Thermal magnetization of the spin-½ transverse-field Ising antiferromagnet on the quartz net with two types of bond at T = 8

The infinite quartz net has sites A, B and C in each cell (x,y,z). With a bare letter meaning cell 0, the bonds of type 1 are the translates of A–B(−1,0,0), A–C(−1,0,−1) and B–C; those of type 2 are the translates of A–B, A–C(0,−1,−1) and B–C(0,−1,0). Each site has Pauli matrices X, Y, Z, and H is the sum of XᵢXⱼ over bonds of type 1, 2 XᵢXⱼ over bonds of type 2 and −Zᵢ over sites. Bound ⟨Z₁⟩, where spin 1 is on A, in any equilibrium state at temperature T = 8 that has all of H's symmetries.

Bounds are rounded outwards (lower ones down, upper ones up), unless marked "about". Gaps come from the printed numbers.

In equilibrium no local operator a can lower the free energy, which gives the energy–entropy balance ⟨a†[H,a]⟩/T ≥ ⟨a†a⟩ ln(⟨a†a⟩/⟨aa†⟩). The right side is convex, and so at least its tangent (1 + t)⟨a†a⟩ − c⟨aa†⟩ whenever c ≥ eᵗ.

Number the nearby sites 2 = B, 3 = B(−1,0,0), 4 = C(−1,0,−1), 5 = C(0,−1,−1), 6 = A(1,0,0), 7 = C, 8 = C(0,−1,0). Then [H, X₁] = −2iY₁ and [H, Z₁] = −2iY₁X₃ − 2iY₁X₄ − 4iY₁X₂ − 4iY₁X₅, and so on. Symmetry, with complex conjugation, reduces the averages needed below to m₁ = ⟨Z₁⟩, m₂ = ⟨X₁X₂⟩ and m₃ = ⟨X₁X₃⟩. Each inequality is scaled to whole numbers.

For a lower bound:
a = X₁X₂ has ⟨a†a⟩ = 1, ⟨aa†⟩ = 1 and ⟨a†[H,a]⟩ = 4m₁, and with t = 0, c = 1 gives m₁ ≥ 0.
So m₁ ≥ 0.

For an upper bound:
a = X₂ − iY₂ has ⟨a†a⟩ = 2 + 2m₁, ⟨aa†⟩ = 2 − 2m₁ and ⟨a†[H,a]⟩ = 4 + 4m₁ − 8m₂ − 4m₃, and with t = 1, c = 11/4 gives 4 − 18m₁ − 2m₂ − m₃ ≥ 0.
As no m exceeds 1 in size, m₁ ≤ 7/18, about 0.389.

Imposing this for every a on k connected sites, at 12 equally spaced t up to ±1.1, with stationarity and positive density matrices on k + 1 sites, is a semidefinite program. Gaps are relative to the last interval's midpoint, 0.122.
k | shapes of k sites | unknown averages | m₁ ≥ | m₁ ≤ | gap | time
1 | 1 | 7 | 0.049 | 0.254 | 168% | 0.07 s
2 | 2 | 43 | 0.081 | 0.178 | 80% | 0.2 s
3 | 4 | 471 | 0.095 | 0.149 | 44% | 5 s

At k = 3, the range is [−0.807, 0.807] without the balance inequalities, [0.095, 0.262] with only the negative t, [0.077, 0.149] with only the positive t, and [0.084, 0.154] with four t up to ±0.9. Leaving out stationarity gives [0.088, 0.154]. At other temperatures, with the t spaced to suit, it is [0.029, 0.033] at T = 32, [0.055, 0.069] at T = 16, [0.134, 0.307] at T = 4 and [0.150, 0.522] at T = 2.